Casimir bounds for a Heisenberg magnet on a star with five arms

Site i has spin sᵢ and spin vector Sᵢ (ħ = 1). Enclose the lowest eigenvalue E₀ of
  (a) H = S₁·S₂ + S₁·S₃ + S₁·S₄ + S₁·S₅ + S₁·S₆, with spin 1/2 on site 1; 3/2 on sites 2, 3, 4, 5 and 6
  (b) H = S₁·S₂ + S₁·S₃ + S₁·S₄ + S₁·S₅ + S₁·S₆, with all spins 1/2
  (c) H = S₁·S₂ + S₁·S₃ + S₁·S₄ + S₁·S₅ + S₁·S₆, with all spins 1
  (d) H = 3S₁·S₂ + 3S₁·S₃ + 2S₁·S₄ + 3S₁·S₅ + 2S₁·S₆, with spin 2 on site 1; 1 on sites 2, 3, 4, 5 and 6

(a) Giving each term its own lowest eigenvalue, E₀ ≥ −25/4. Larger blocks can do better, and the addition of angular momenta solves some of them.

If the spins of two groups of sites add up to p ≥ q, the scalar product of their spin vectors is at least −q(p + 1). Allowing stars (a site with some of its neighbours), write H as the sum of the left sides in
  S₁·(S₂ + S₃ + S₄ + S₅ + S₆) ≥ −(1/2)·(17/2) = −17/4
So E₀ ≥ −17/4 = −4.25.

For an upper bound, take the state with
  S₂ + S₃ + S₄ + S₅ + S₆ (spin 15/2) and S₁ coupled to spin 7 up, with scalar product −17/4 and ⟨S₁ᶻ⟩ = −7/16, ⟨S₂ᶻ⟩ = ⟨S₃ᶻ⟩ = ⟨S₄ᶻ⟩ = ⟨S₅ᶻ⟩ = ⟨S₆ᶻ⟩ = 119/80
In a group of sites at its largest spin p, Sᵢ acts as sᵢ/p times the group's spin, and an inner bond gives sᵢsⱼ. The moments follow from a rule: if spins p and q are coupled to total spin S with Sᶻ = S, the first has the mean z component [S(S+1) + p(p+1) − q(q+1)]/(2S + 2). This gives ⟨H⟩ = −17/20 − 17/20 − 17/20 − 17/20 − 17/20 = −17/4 = −4.25. The bounds meet, so E₀ = −17/4 = −4.25.

(b) Term by term, E₀ ≥ −15/4.

Allowing stars, write H as the sum of the left sides in
  S₁·(S₂ + S₃ + S₄ + S₅ + S₆) ≥ −(1/2)·(7/2) = −7/4
So E₀ ≥ −7/4 = −1.75.

For an upper bound, take the state with
  S₂ + S₃ + S₄ + S₅ + S₆ (spin 5/2) and S₁ coupled to spin 2 up, with scalar product −7/4 and ⟨S₁ᶻ⟩ = −1/3, ⟨S₂ᶻ⟩ = ⟨S₃ᶻ⟩ = ⟨S₄ᶻ⟩ = ⟨S₅ᶻ⟩ = ⟨S₆ᶻ⟩ = 7/15
This gives ⟨H⟩ = −7/20 − 7/20 − 7/20 − 7/20 − 7/20 = −7/4 = −1.75. The bounds meet, so E₀ = −7/4 = −1.75.

(c) Term by term, E₀ ≥ −10.

Allowing stars, write H as the sum of the left sides in
  S₁·(S₂ + S₃ + S₄ + S₅ + S₆) ≥ −1·6 = −6
So E₀ ≥ −6.

For an upper bound, take the state with
  S₂ + S₄ + S₅ + S₆ (spin 4) and S₁ coupled to spin 3 down, with scalar product −5 and ⟨S₁ᶻ⟩ = 3/4, ⟨S₂ᶻ⟩ = ⟨S₄ᶻ⟩ = ⟨S₅ᶻ⟩ = ⟨S₆ᶻ⟩ = −15/16
  S₃ᶻ = −1
A bond between separate factors of the state gives ⟨Sᵢᶻ⟩⟨Sⱼᶻ⟩. This gives ⟨H⟩ = −5/4 + (3/4)·(−1) − 5/4 − 5/4 − 5/4 = −23/4 = −5.75.

Hence −6 ≤ E₀ ≤ −5.75, a gap of 4.3% of the trial energy's depth below the spectrum's mean (at 0). Numerically (uncertified) E₀ ≈ −6.0000, so the upper bound has all of the slack.

(d) Term by term, E₀ ≥ −39.

Allowing stars, write H as the sum of the left sides in
  S₁·(S₂ + S₃ + S₅) ≥ −2·4 = −8
  2S₁·(S₂ + S₃ + S₄ + S₅ + S₆) ≥ −2·2·6 = −24
The shared terms add up: 1 + 2 = 3 for S₁·S₂, S₁·S₃, S₁·S₅. So E₀ ≥ −32.

For an upper bound, take the state with
  S₂ + S₃ + S₄ + S₅ + S₆ (spin 5) and S₁ coupled to spin 3 up, with scalar product −12 and ⟨S₁ᶻ⟩ = −3/2, ⟨S₂ᶻ⟩ = ⟨S₃ᶻ⟩ = ⟨S₄ᶻ⟩ = ⟨S₅ᶻ⟩ = ⟨S₆ᶻ⟩ = 9/10
This gives ⟨H⟩ = 3·(−12/5) + 3·(−12/5) + 2·(−12/5) + 3·(−12/5) + 2·(−12/5) = −156/5 = −31.2.

Hence −32 ≤ E₀ ≤ −31.2, a gap of 2.6% of the trial energy's depth below the spectrum's mean (at 0). Numerically E₀ ≈ −31.3403, so the lower bound has 82% of the slack.